Cutting Thiele's hydrocarbon into fragments: lower bounds in the Hubbard model

The molecule is C₃₂H₂₄, with the SMILES C1=CC=C(C(C2=CC=CC=C2)=C2C=CC(=C(C3=CC=CC=C3)C3=CC=CC=C3)C=C2)C=C1. Its 32 carbons, numbered in that order, have one π orbital each, and the 36 bonds are 1–2–…–11, 12–13–…–22, 23–24–25–26–27–28, 29–30, 31–32, 1–32, 4–31, 5–12, 6–11, 12–30, 15–29, 16–23, 17–22 and 23–28. The Hamiltonian is H = −t Σ hᵢⱼ + U Σ nᵢ↑nᵢ↓, where hᵢⱼ = Σσ (c†ᵢσ cⱼσ + h.c.) hops along a bond. Here t = 1 and U = 4, so energies are in units of t.

We bound E₀, the lowest energy of this finite lattice model with 32 π electrons, using interacting pieces of at most six atoms.

Bounds are rounded outwards (lower ones down, upper ones up), unless marked “about”. Gaps and percentages come from the printed numbers.

From above, the best determinant found, which breaks spin symmetry with |n↑ − n↓| up to 0.77, gives −16.680 and a matrix-product state of bond dimension 300 gives E₀ ≤ −20.500, with a hopping energy of −35.1. For a lower bound, put xᵢ = nᵢ − 1 and qᵢ = xᵢ²/2. Since Σxᵢ = 0, the on-site terms equal 4Σqᵢ. If H is cut into pieces, E₀ is at least the sum of their lowest eigenvalues, each taken over all electron numbers N and spins S (Anderson's bound).

Start with the hexagons with linking pieces. A linking piece is a bond that those rings miss, with its neighbours if that makes at most six. Each term is shared equally among those of the 11 pieces that contain it. Like pieces share a row.

piece | how many | N, S | energy ≥
−(h₁₂ + h₁,₃₂ + h₂₃ + h₃₁,₃₂) − (1/2)(h₃₄ + h₄,₃₁) + 4(q₁ + q₂ + q₃₂) + 2(q₃ + q₃₁) + q₄ | 4 | 6, 0 | −3.4590
−(1/2)(h₃₄ + h₄,₃₁) − (1/3)(h₄₅ + h₅₆ + h₅,₁₂) + 2(q₃ + q₃₁) + q₄ + q₆ + q₁₂ + (4/3)q₅ | 6 | 6, 0 | −1.2786
−(1/2)(h₁₂,₁₃ + h₁₂,₃₀ + h₁₄,₁₅ + h₁₅,₂₉) − (h₁₃,₁₄ + h₂₉,₃₀) + q₁₂ + q₁₅ + 2(q₁₃ + q₁₄ + q₂₉ + q₃₀) | 1 | 6, 0 | −3.4010

So E₀ ≥ −4×3.4590 − 6×1.2786 − 3.4010 = −24.9086. The pieces' ground states disagree: ⟨h₄₅⟩ is 0.57 in {3, 4, 5, 6, 12, 31} but 1.08 in {4, 5, 6, 12, 13, 30} (the symmetry-averaged trial state has 0.70), and ⟨q₁₃⟩ is 0.071 in {4, 5, 6, 12, 13, 30} but 0.165 in {12, 13, 14, 15, 29, 30} (the trial state has 0.108). Moving a little of a term to the piece where it contributes the higher energy raises the sum.

The next table tunes the shares, then adds a free-electron piece that spans the whole graph (its minimum is −Σ|one-electron levels|), and then lets overlapping pieces trade terms Sᵢ·Sⱼ, xᵢxⱼ and longer hops that cancel in the sum.

pieces | how many | atoms in each | equal | tuned | free piece | trades | gap/hopping energy | seconds
bonds | 36 | 2 | −46.90 | −46.80 | −36.28 | −36.28 | 45% | 1.5
stars (an atom and its neighbours) | 32 | 3–4 | −28.45 | −25.07 | −25.07 | −24.74 | 12% | 3.4
connected triples | 48 | 3 | −30.69 | −27.91 | −27.29 | −27.26 | 19% | 4.2
hexagons with linking pieces | 11 | 6 | −24.91 | −22.62 | −22.62 | −22.24 | 5.0% | 22
connected sets of four | 74 | 4 | −30.49 | −24.14 | −24.14 | −23.29 | 7.9% | 14
bonds with all their neighbours | 36 | 4–6 | −27.87 | −23.68 | −23.68 | −22.80 | 6.6% | 34

For the hexagons with linking pieces, the three steps remove 52%, 0% and 9% of the equal shares' gap. Without the free piece, the tuned bonds do worse than simply dropping U, which gives about −43.88.

Here is a whole certificate on the hexagons with linking pieces, with the shares from the column “tuned” rounded. Copies are images under the symmetries of H. A piece's slack is its mean in the symmetry-averaged trial state less its bound.

piece | copies | N, S | energy ≥ | slack
−(h₁₂ + h₁,₃₂ + h₂₃ + h₃₁,₃₂) − 0.4(h₃₄ + h₄,₃₁) + 4(q₁ + q₂ + q₃₂) + 3.5(q₃ + q₃₁) − 0.2q₄ | 4 | 6, 0 | −3.027 | 0.097
−0.6(h₃₄ + h₄,₃₁) − 0.8h₄₅ − 0.1h₅₆ − 0.2h₅,₁₂ + 0.5(q₃ + q₃₁) + 4.2q₄ + 1.4q₅ | 4 | tie, 5 to 7 electrons | −1.445 | 0.275
−0.1(h₄₅ + h₅₆) − 0.6h₅,₁₂ − 0.5(h₁₂,₁₃ + h₁₂,₃₀) + 1.2q₅ + 3.2q₁₂ + 0.3(q₁₃ + q₃₀) | 2 | tie, 5 to 7 electrons | −1.139 | 0.211
−0.5(h₁₂,₁₃ + h₁₂,₃₀ + h₁₄,₁₅ + h₁₅,₂₉) − (h₁₃,₁₄ + h₂₉,₃₀) + 0.8(q₁₂ + q₁₅) + 3.7(q₁₃ + q₁₄ + q₂₉ + q₃₀) | 1 | 6, 0 | −2.529 | 0.282

So E₀ ≥ −4×3.027 − 4×1.445 − 2×1.139 − 2.529 = −22.695. The slacks of all copies add up to 2.192, which is this certificate's gap up to rounding, and 50% of that lies in the piece on {3, 4, 5, 6, 12, 31} and its images. The best entry in the table of all the cuts gives −22.24 ≤ E₀ ≤ −20.500.